A sum of squares for the cluster model in a field on a bow tie

Each site has a spin ½ with Pauli matrices X, Y, Z, and a string is a product of these. Enclose the lowest eigenvalue E₀ of
  (a) H = −X₁Z₂Z₃ − Z₁X₂Z₃ − 4Z₁Z₂X₃Z₄Z₅ − Z₃X₄Z₅ − Z₃Z₄X₅ − X₁ − X₂ − X₃ − X₄ − X₅
  (b) H = −2X₁Z₂Z₃ − 2Z₁X₂Z₃ − 2Z₁Z₂X₃Z₄Z₅ − 2Z₃X₄Z₅ − 2Z₃Z₄X₅ − 3Y₁ − 3Y₂ − Y₃ − 3Y₄ − 3Y₅

Bounds are rounded outwards (lower ones down, upper ones up). Unless stated otherwise, percentages come from the rounded numbers as printed.

(a) Giving each term its own lowest eigenvalue, E₀ ≥ −13. The aim is to write the energy as a constant plus squares A†A, whose means cannot be negative. H is unchanged by the site permutations (1 4 2 5) and (1 2). Average the ground state over the group that these generate, and write ≃ between operators that then have equal means. Then H ≃ −4Z₁X₂Z₃ − 4Z₁Z₂X₃Z₄Z₅ − 4X₁ − X₃. In A†A, two strings with real coefficients leave a cross term only if they commute, and a relative factor i reverses that. Take
  A₁ = Z₁Z₂X₃Z₄Z₅ − X₃ − iZ₁X₂Y₃ − Z₁Z₂Y₃Y₄
    A₁†A₁ = 4 − 2Z₁Z₂Z₄Z₅ − 2Z₃X₄Z₅ − 2Z₁X₂Z₃ − 2Y₂Y₄ ≃ 4 − 2Z₁Z₂Z₄Z₅ − 4Z₁X₂Z₃ − 2Y₁Y₄
  A₂ = 4Z₃X₄Y₅ − Y₁Z₂X₃Z₄Z₅ + 3Z₁Y₂X₃Z₄Z₅ − 6Z₁Z₂X₃Z₄Y₅ + 4iX₁Z₂Z₄X₅ − 3iZ₁Z₂Z₄Z₅ − 3iY₁Y₃Z₄Z₅
    A₂†A₂ = 96 − 48Z₁Z₂Y₃Y₄ − 24Y₁X₃Y₄X₅ − 6X₁X₂ + 12X₁X₅ − 6X₁X₃ − 6Z₂Z₃ − 36X₂X₅ + 24Y₁X₂X₃Y₅ + 18X₂X₃ − 36X₃X₅ − 36X₁Z₂Z₃X₅ + 24Y₁Y₅ − 24Z₁Z₂Y₃Y₅ ≃ 96 − 72Z₁Z₂Y₃Y₄ − 6X₁X₂ − 24X₁X₄ − 24X₁X₃ − 6Z₁Z₃ − 36Z₁X₂Z₃X₄ + 24Y₁Y₄
  A₃ = 8Z₃ − iY₃ − 3X₁Z₂ − 2X₂Z₃ − Z₃X₄ − Z₃X₅ − 4iZ₁Z₂Y₃Z₄Z₅
    A₃†A₃ = 96 − 16X₃ − 48X₁Z₂Z₃ − 32X₂ − 16X₄ − 16X₅ − 64Z₁Z₂X₃Z₄Z₅ + 4X₂X₃ + 2X₃X₄ + 2X₃X₅ + 8Z₁Z₂Z₄Z₅ + 6X₁Z₂Z₃X₄ + 6X₁Z₂Z₃X₅ + 24Y₁Y₃Z₄Z₅ + 4X₂X₄ + 4X₂X₅ + 2X₄X₅ ≃ 96 − 16X₃ − 48Z₁X₂Z₃ − 64X₁ − 64Z₁Z₂X₃Z₄Z₅ + 8X₁X₃ + 8Z₁Z₂Z₄Z₅ + 12Z₁X₂Z₃X₄ + 24Z₁Z₂Y₃Y₄ + 8X₁X₄ + 2X₁X₂
Let W = 12A₁†A₁ + A₂†A₂ + 3A₃†A₃, and compare it with the energy term by term:
operator | coefficient in W | in 48H
Z₁X₂Z₃ | 12·(−4) + 3·(−48) = −192 | −192
Z₁Z₂X₃Z₄Z₅ | 3·(−64) = −192 | −192
X₁ | 3·(−64) = −192 | −192
X₃ | 3·(−16) = −48 | −48
Z₁Z₂Z₄Z₅ | 12·(−2) + 3·8 = 0 | 0
Y₁Y₄ | 12·(−2) + 24 = 0 | 0
Z₁Z₂Y₃Y₄ | −72 + 3·24 = 0 | 0
X₁X₂ | −6 + 3·2 = 0 | 0
X₁X₄ | −24 + 3·8 = 0 | 0
X₁X₃ | −24 + 3·8 = 0 | 0
Z₁Z₃ | −6 | 0
Z₁X₂Z₃X₄ | −36 + 3·12 = 0 | 0
1 | 12·4 + 96 + 3·96 = 432 | 0
So 48H ≃ W − 432 + 6Z₁Z₃. As ⟨W⟩ ≥ 0 and no string's mean exceeds 1 in size, E₀ ≥ (−432 − 6)/48 = −73/8 = −9.125.

For an upper bound, start from the state with Z₁X₂Z₃ = X₁Z₂Z₃ = Z₃Z₄X₅ = Z₃X₄Z₅ = Z₁Z₂X₃Z₄Z₅ = 1. With c = cos θ and s = sin θ, U = exp(iθG/2) has U†PU = cP + i·sPG if P anticommutes with G. Apply U in turn for
  G = Z₁X₂Y₃, c₁ = 24/25, s₁ = −7/25
  G = Z₁Z₂X₃Z₄Y₅, c₂ = 40/41, s₂ = −9/41
  G = Z₁Z₂X₃Y₄Z₅, c₃ = 40/41, s₃ = −9/41
  G = X₁Y₂Z₃, c₄ = 40/41, s₄ = −9/41
Only products of the fixed strings have nonzero means in the starting state, so ⟨X₁Z₂Z₃⟩ = c₁c₄ = 192/205, ⟨Z₁X₂Z₃⟩ = c₁ = 24/25, ⟨Z₁Z₂X₃Z₄Z₅⟩ = c₂c₃c₄ = 64000/68921, ⟨Z₃X₄Z₅⟩ = c₁c₂ = 192/205, ⟨Z₃Z₄X₅⟩ = c₁c₃ = 192/205, ⟨X₁⟩ = 0, ⟨X₂⟩ = −c₁s₄ = 216/1025, ⟨X₃⟩ = −s₁c₄ = 56/205, ⟨X₄⟩ = −c₂s₃ = 360/1681, ⟨X₅⟩ = −s₂c₃ = 360/1681. This gives ⟨H⟩ = −192/205 − 24/25 − 4·(64000/68921) − 192/205 − 192/205 − 216/1025 − 56/205 − 360/1681 − 360/1681 ≤ −8.3963.

Hence −9.125 ≤ E₀ ≤ −8.3963, a gap of 8.7% of the trial energy's depth below the spectrum's mean (at 0). Numerically (uncertified) E₀ ≈ −8.6204, so the lower bound has 69% of the slack. Of the unrounded lower bound's slack in the ground state, in shares rounded to add up, the squares in turn hold 18%, 38%, 14%, and the leftover terms 30%.

(b) Term by term, E₀ ≥ −23. Average as before. Then H ≃ −8Z₁X₂Z₃ − 2Z₁Z₂X₃Z₄Z₅ − 12Y₁ − Y₃. Take
  A₁ = 12 − 6Z₃X₄Z₅ − 10Y₄ + iY₃X₄Z₅ + 2iZ₁Z₂X₃X₄Z₅
    A₁†A₁ = 285 − 144Z₃X₄Z₅ − 240Y₄ − 12X₃ + 24Z₁Z₂Y₃ − 20Y₃Z₄Z₅ − 40Z₁Z₂X₃Z₄Z₅ ≃ 285 − 144Z₁X₂Z₃ − 240Y₁ − 12X₃ + 4Z₁Z₂Y₃ − 40Z₁Z₂X₃Z₄Z₅
  A₂ = 3 − 2Z₁X₂Z₃ − 3Y₃ + 2X₃
    A₂² = 26 − 12Z₁X₂Z₃ − 18Y₃ + 12X₃
Let W = A₁†A₁ + A₂²:
operator | in W | in 20H
Z₁X₂Z₃ | −144 − 12 = −156 | −160
Z₁Z₂X₃Z₄Z₅ | −40 | −40
Y₁ | −240 | −240
Y₃ | −18 | −20
X₃ | −12 + 12 = 0 | 0
Z₁Z₂Y₃ | 4 | 0
1 | 285 + 26 = 311 | 0
So 20H ≃ W − 311 − 4Z₁X₂Z₃ − 2Y₃ − 4Z₁Z₂Y₃. Thus E₀ ≥ (−311 − 4 − 2 − 4)/20 = −16.05.

For an upper bound, start from the state with Y₁ = Y₂ = Y₃ = Y₄ = Y₅ = 1. Apply U in turn for
  G = X₁X₂Z₃, c₁ = 15/17, s₁ = −8/17
  G = Z₃X₄X₅, c₂ = 15/17, s₂ = −8/17
Then ⟨X₁Z₂Z₃⟩ = ⟨Z₁X₂Z₃⟩ = −s₁ = 8/17, ⟨Z₁Z₂X₃Z₄Z₅⟩ = 0, ⟨Z₃X₄Z₅⟩ = ⟨Z₃Z₄X₅⟩ = −s₂ = 8/17, ⟨Y₁⟩ = ⟨Y₂⟩ = c₁ = 15/17, ⟨Y₃⟩ = c₁c₂ = 225/289, ⟨Y₄⟩ = ⟨Y₅⟩ = c₂ = 15/17. This gives ⟨H⟩ = −2·(8/17) − 2·(8/17) − 2·(8/17) − 2·(8/17) − 3·(15/17) − 3·(15/17) − 225/289 − 3·(15/17) − 3·(15/17) = −4373/289 ≤ −15.1314.

Hence −16.05 ≤ E₀ ≤ −15.1314, a gap of 6.1% of the trial energy's depth below the spectrum's mean (at 0). Numerically E₀ ≈ −15.5453, so the lower bound has 55% of the slack. The squares hold 5%, 43%, and the leftover terms 52%.